A random-field ferromagnet on the square lattice, repeating every 25 sites

The infinite square lattice consists of the integer points (x, y), with metric R² = x² + y². Spins σ = ±1 have H = −Σ J σσ′ − Σ η σ, with bonds on the pairs at R² = 1. The couplings have periods (5,0) and (0,5). Counting x from 0 along each row, the rows y = 0 to 4 of a cell are abcde, fghij, klmno, pqrst, uvwxy. Two letters name a bond, which may cross into the next cell. Unless listed, J = 1 and η = 0.

Sample 1: η = −1 on a; η = 1 on i; η = 2 on t; η = −3 on w; η = 3 on v; η = −4 on f, g, k, l; η = 4 on o.
Sample 2: η = 1 on j, q, t; η = −2 on a, m; η = 2 on n, p; η = −3 on o; η = 3 on f; η = −4 on b, k; η = 4 on l.
Sample 3: η = −1 on a, j; η = 1 on d, f, g, i, r; η = −2 on n; η = −3 on e, u; η = 3 on l; η = −4 on c, h, w; η = 4 on b, x.
Sample 4: η = −1 on d, g; η = −2 on t; η = 2 on f; η = −3 on c, i; η = 3 on r, u; η = −4 on b, k, n, s; η = 4 on p, x.

Bound each sample's ground-state energy per cell, E₀, over all configurations of the infinite lattice.

Per cell, E = −S + 2W, where S is the sum of the strengths |J| and |η|, and W is that sum over the broken (positive) terms. A path of bonds between opposite fields, written [a…b], must break a bond or an end's field. If such paths are weighted so that those through each term add to at most its strength, their total weight is at most W. Those tried here repeat no letter and have at most 6 terms.

Sample 1 has S = 80. Its shortest candidates have 3 terms ([ko], [vw]), and the best weights give W ≥ 2. Breaking ko, vw in every cell would pay for these, but gives [auv] no break. Allowing up to 4, 5 terms (13, 58 candidates) gives 7, 10.
The certificate puts weight 1 on [ko], [vw], [fjo], [gbv], [ghi], [lqv], [aeyt], [kpto], [lmno], [tsxw]. So E₀ ≥ −80 + 2·10 = −60.
Setting σ = −1 on the whole cell breaks i, o, t, v (a single letter is a field), so W = 10 and E₀ = −60. The shortest paths proved 20% of W.

Sample 2 has S = 79. Its shortest candidates have 3 terms ([af], [fk], [jo], [kl], [kp], [lm], [mn], [no], [ot]), and the best weights give W ≥ 9. Breaking af, fk, jo, kl, kp, lm, mn, no, ot in every cell would pay for these, but gives [aup] no break. Allowing up to 4, 5, 6 terms (30, 83, 212 candidates) gives 13, 13, 14.
The certificate puts weight 1 on [fk], [jo], [kp], [kl], [lm], [mn], [no], [ot], [aup], [bgl], [baf], [aejf], [bvql], [bcwrq]. So E₀ ≥ −79 + 2·14 = −51.
Setting σ = −1 on the whole cell breaks f, j, l, n, p, q, t, so W = 14 and E₀ = −51. The shortest paths proved 64% of W.

Sample 3 has S = 88. Its shortest candidates have 3 terms ([ab], [af], [bc], [cd], [de], [fj], [gh], [hi], [ij], [in], [rw], [wx]), and the best weights give W ≥ 8. Breaking bc, fj, gh, rw, wx, a, d, i in every cell would pay for these, but gives [bvw] no break. Allowing up to 4, 5 terms (53, 145 candidates) gives 14, 16.
The certificate puts weight 1 on [ab], [bc], [de], [hi], [rw], [wx], [bgh], [bvu], [cdx], [eyx], [fau], [gfj], [lmn], [nsx], [lqvw], [lkpu]. So E₀ ≥ −88 + 2·16 = −56.
Setting σ = +1 only on x breaks dx, sx, wx, xy, b, d, f, g, i, l, r, so W = 16 and E₀ = −56. The shortest paths proved 50% of W.

Sample 4 has S = 92. Its shortest candidates have 3 terms ([dx], [fg], [fk], [kp], [pt], [rs], [sx]), and the best weights give W ≥ 7. Breaking dx, fg, fk, kp, pt, rs, sx in every cell would pay for these, but gives [bvu] no break. Allowing up to 4, 5 terms (26, 98 candidates) gives 12, 14.
The certificate puts weight 1 on [fk], [fg], [kp], [pt], [rs], [sx], [bvu], [bau], [cwx], [idx], [nmr], [tyx], [deyu], [klqp]. So E₀ ≥ −92 + 2·14 = −64.
Setting σ = +1 only on p, q, r, u, v, w, x, y breaks au, bv, cw, dx, ey, kp, lq, mr, pt, rs, sx, ty, f, so W = 14 and E₀ = −64. The shortest paths proved 50% of W.

All this took 0.2 s, with the cell's paths already listed.